A wire network of eight cells at flux 1/6 per square

1 2 3 ·
4 5 6 7
5 5 8 ·

Equal digits mark the unit squares of one cell, and thin wires follow the cells' outlines. With f = 1/6 flux quanta per square, bound the lowest eigenvalue λ of (−i d/ds − a)², where a is the vector potential along a wire and junctions are Kirchhoff. In a superconductor, λ sets the Little–Parks shift of Tc.

Bounds are rounded outwards (lower ones down, upper ones up). Percentages come from the printed bounds.

From the picture's lower left corner, the junctions are at A(1, 3), B(2, 3), C(0, 2), D(1, 2), E(2, 2), F(3, 2), G(0, 1), H(2, 1), I(3, 1), J(2, 0). A ring of length P whose flux is δ from an integer costs at least (2πδ/P)². Share out each wire's kinetic energy among rings:

cells enclosed | wires | P | flux | level | share | share×level ≥
1 | AC AD CD | 4 | 1/6 | π²/144 | 1/4 | 0.0171
2 | AB AD BE DE | 4 | 1/6 | π²/144 | 1/4 | 0.0171
3 | BE BF EF | 4 | 1/6 | π²/144 | 1/4 | 0.0171
4 | CD CG DG | 4 | 1/6 | π²/144 | 1/4 | 0.0171
5 | DE DG EH GJ HJ | 8 | 1/2 | π²/64 | 1/4 | 0.0385
7 | FI FI′ | 4 | 1/6 | π²/144 | 1/4 | 0.0171
8 | HI HJ IJ | 4 | 1/6 | π²/144 | 1/4 | 0.0171
1, 2 | AB AC BE CD DE | 6 | 1/3 | π²/81 | 1/4 | 0.0304
1, 4 | AC AD CG DG | 6 | 1/3 | π²/81 | 1/4 | 0.0304
5, 6 | DE DG EF FI GJ HI HJ | 10 | 2/3 | π²/225 | 1/4 | 0.0109
6, 7 | EF EH FI′ HI | 6 | 1/3 | π²/81 | 1/2 | 0.0609
3, 6, 8 | BE BF EH FI HJ IJ | 8 | 1/2 | π²/64 | 1/4 | 0.0385
1, 2, 3, 4, 5, 6, 8 | AB AC BF CG FI GJ IJ | 12 | 3/2 | π²/144 | 1/4 | 0.0171
2, 3, 4, 5, 6, 7, 8 | AB AD BF CD CG FI′ GJ IJ | 14 | 3/2 | π²/196 | 1/4 | 0.0125

No wire's shares may exceed 1 in all, and each wire collects share×level from every ring through it. The phase θ is for later.

wire | cells beside it | ℓ | θ = 2πf∫x dy | share used | cost per probability
AB | 2 | 1 | 0 | 1 | 0.0171 + 0.0304 + 0.0171 + 0.0125 = 0.0771
AC | 1 | 2 | 0 | 1 | 0.0171 + 0.0304 + 0.0304 + 0.0171 = 0.0950
AD | 1, 2 | 1 | −π/3 | 1 | 0.0171 + 0.0171 + 0.0304 + 0.0125 = 0.0771
BE | 2, 3 | 1 | −2π/3 | 1 | 0.0171 + 0.0171 + 0.0304 + 0.0385 = 0.1031
BF | 3 | 2 | −π | 1 | 0.0171 + 0.0385 + 0.0171 + 0.0125 = 0.0852
CD | 1, 4 | 1 | 0 | 1 | 0.0171 + 0.0171 + 0.0304 + 0.0125 = 0.0771
CG | 4 | 1 | 0 | 1 | 0.0171 + 0.0304 + 0.0171 + 0.0125 = 0.0771
DE | 2, 5 | 1 | 0 | 1 | 0.0171 + 0.0385 + 0.0304 + 0.0109 = 0.0969
DG | 4, 5 | 2 | −π/3 | 1 | 0.0171 + 0.0385 + 0.0304 + 0.0109 = 0.0969
EF | 3, 6 | 1 | 0 | 1 | 0.0171 + 0.0109 + 0.0609 = 0.0889
EH | 5, 6 | 1 | −2π/3 | 1 | 0.0385 + 0.0609 + 0.0385 = 0.1379
FI | 6, 7 | 1 | −π | 1 | 0.0171 + 0.0109 + 0.0385 + 0.0171 = 0.0836
FI′ | 7 | 3 | −4π/3 | 1 | 0.0171 + 0.0609 + 0.0125 = 0.0905
GJ | 5 | 3 | 0 | 1 | 0.0385 + 0.0109 + 0.0171 + 0.0125 = 0.0790
HI | 6, 8 | 1 | 0 | 1 | 0.0171 + 0.0109 + 0.0609 = 0.0889
HJ | 5, 8 | 1 | −2π/3 | 1 | 0.0385 + 0.0171 + 0.0109 + 0.0385 = 0.1050
IJ | 8 | 2 | −π | 1 | 0.0171 + 0.0385 + 0.0171 + 0.0125 = 0.0852

The cheapest wire bounds the whole, so λ ≥ 0.0771, set by AB, AD, CD and CG. From above, London's trial state has constant modulus. If its phase winds (0, 0, 0, 0, 1, 0, 0, 0) times around the cells, its loop currents 2πj obey Kirchhoff's equations, with lengths as resistances and winding − flux as the source:

4j₁ − j₂ − j₄ = −1/6
−j₁ + 4j₂ − j₃ − j₅ = −1/6
−j₂ + 4j₃ − j₆ = −1/6
−j₁ + 4j₄ − 2j₅ = −1/6
−j₂ − 2j₄ + 8j₅ − j₆ − j₈ = 1 − 1/2
−j₃ − j₅ + 4j₆ − j₇ − j₈ = −1/6
−j₆ + 4j₇ = −1/6
−j₅ − j₆ + 4j₈ = −1/6

Thus j ≈ (−0.07232, −0.07444, −0.08192, −0.04818, 0.02314, −0.08657, −0.06331, −0.05752), and Σj×(right side) ≈ 0.09228. Times 4π², over the total length 25, this gives λ ≤ 0.1458. The windings (0, 0, 0, 0, 0, 0, 0, 0) give the next-lowest value, 0.3466.

Solving on each wire gives an exact count. The levels below k² number Σ⌊kℓ/π⌋ plus the negative pivots of the Hermitian matrix with diagonal Σ cot kℓ and off-diagonals −Σexp(iθ)/sin kℓ.

Here every kℓ is below π, so only the pivots count.

k | pivots, A to J | count
0.3707 | 6.24, 5.02, 5.80, 5.48, 6.96, 4.78, 1.46, 6.00, 2.77, 0.00010 | 0
0.3708 | 6.24, 5.01, 5.80, 5.47, 6.95, 4.77, 1.45, 5.99, 2.76, −0.0038 | 1

The count gives 0.137418 ≤ λ ≤ 0.137493. The rings reach 56% of that upper bound, and London's exceeds it by 6.0%.

The three methods at this and other fields:

flux f | rings' bound, best shares | λ | London's bound | windings
1/20 | 0.0181 | 0.0303 to 0.0304 | 0.0312 | (0, 0, 0, 0, 0, 0, 0, 0)
1/10 | 0.0597 | 0.0948 to 0.0949 | 0.114 | (0, 0, 0, 0, 1, 0, 0, 0)
1/6 | 0.0826 | 0.137418 to 0.137493 | 0.146 | (0, 0, 0, 0, 1, 0, 0, 0)
1/5 | 0.0747 | 0.175 to 0.176 | 0.204 | (0, 0, 0, 0, 1, 0, 0, 0)
3/10 | 0.0986 | 0.252 to 0.253 | 0.405 | (0, 0, 0, 0, 1, 1, 0, 0)
2/5 | 0.0858 | 0.299 to 0.300 | 0.498 | (0, 1, 0, 0, 1, 1, 0, 0)
1/2 | 0.137 | 0.302 to 0.303 | 0.520 | (0, 1, 0, 1, 1, 1, 0, 0)